Hydrogen in a hard sphere with a magnetic field

In atomic units and without spin, H = ½(p + A)² − 1/r, with A = 0.45(−y, x, 0), in the continuum ball r < 4, with ψ = 0 at its wall. Enclose E, the lowest level with L_z = 0 and even parity in z. Levels are counted within that sector.

Bounds are rounded outwards (lower ones and floors down, upper ones up). Gaps come from the printed numbers.

Split off U = 0.10125(x² + y²), which is at least 0 in the ball. The rest, including 0.45L_z, separates, and local energies bound its first levels:
level | orbital | at least
1 | 1s | −0.4833
2 | 2s | 0.4202
3 | 3d | 0.6213

Try f = (4 − r)Y(0, 0), where Y(ℓ, m) are normalized spherical harmonics with Condon–Shortley signs.
  (x² + y²)Y(0, 0) = r²[(2/3)Y(0, 0) − (2√5/15)Y(2, 0)], and ⟨r²⟩ = 32/7.
With ⟨½p²⟩ = 5/16 and ⟨1/r⟩ = 5/8, E ≤ 0.3125 − 0.625 + 54/175 ≤ −0.0039, and the variance is 0.3725. Temple's bound E ≥ ⟨H⟩ − variance/(ρ − ⟨H⟩) needs a floor ρ under level 2 but above ⟨H⟩, and 0.4202 is one.

To raise it, replace U by sU, so that every level rises with s. A floor ρ for one level then stays valid at larger s. There, each negative root of (H − ρ)v = μ(H − ρ)²v in a basis gives a floor ρ + 1/μ for one of the levels below (Lehmann). With 56 polynomials, and each s chosen beforehand from their Ritz values:
s | floor used | new floors, from level 1 | seconds, given the matrices
0.65 | 0.6213 for level 3 | −0.3949, 0.6025 | 0.002
With ρ = 0.6025 as the floor for level 2, the single function f gives about −0.00393 − 0.3725/0.6064, so E ≥ −0.62. Four orthogonal functions, each normalized, do better:
function | row of H | row of H² | coefficient
(4 − r)Y(0, 0) | −0.004, 0.535, −0.167, 0 | 0.3726, 0.4315, −0.2821, −0.1775 | 15
(4 − r)(r − 2)Y(0, 0) | 0.535, 0.797, −0.176, −0.122 | 0.4315, 1.9479, −0.5936, −0.7603 | −2
r²(4 − r)Y(2, 0) | −0.167, −0.176, 1.143, 0.640 | −0.2821, −0.5936, 2.1705, 4.2135 | 4
r²(4 − r)(r − 14/5)Y(2, 0) | 0, −0.122, 0.640, 2.902 | −0.1775, −0.7603, 4.2135, 16.1103 | −1
That mixture has ⟨H⟩ ≈ −31.454/246 ≈ −0.128, ⟨H²⟩ ≈ 60.7963/246 ≈ 0.2471 and variance 0.231, so −0.45 ≤ E ≤ −0.12.

Lehmann's lower bound is Temple's for the best mixture. Here it and Ritz's upper bound use polynomials in r, x, y and z that vanish at the wall, and Δ ≈ 1.02 is the distance to level 2.
degree | functions | Lehmann from 0.4202 | Lehmann from 0.6025 | Ritz | gap/Δ | seconds, given the matrices
1 | 1 | −0.89 | −0.62 | 0.00 | 0.61 | 0.003
2 | 2 | −0.56 | −0.48 | −0.27 | 0.21 | 0.003
3 | 4 | −0.416 | −0.401 | −0.346 | 0.054 | 0.004
4 | 6 | −0.3576 | −0.3562 | −0.3535 | 0.0026 | 0.005
5 | 9 | −0.35409 | −0.35405 | −0.35390 | 1.5e-4 | 0.004
7 | 16 | −0.3539246 | −0.3539238 | −0.3539206 | 3.1e-6 | 0.005
9 | 25 | −0.3539208453 | −0.3539208445 | −0.3539208411 | 3.3e-9 | 0.004

The best function has ⟨x² + y²⟩ ≈ 1.10 (f has 3.05), and its largest weights are 0.99648 on Y(0, 0), 0.00350 on Y(2, 0) and 1.6e-5 on Y(4, 0) (uncertified).

Scaling the applied field:
factor | steps in s | level 2's floor before | after | lower | upper
0.1 | 0 | 0.4202 | 0.4202 | −0.481737 | −0.481736
0.3 | 0 | 0.4202 | 0.4202 | −0.469732 | −0.469730
0.7 | 1 | 0.4202 | 0.5675 | −0.414835 | −0.414833
1 | 1 | 0.4202 | 0.6025 | −0.353921 | −0.353920
1.3 | 1 | 0.4202 | 0.7714 | −0.282045 | −0.282044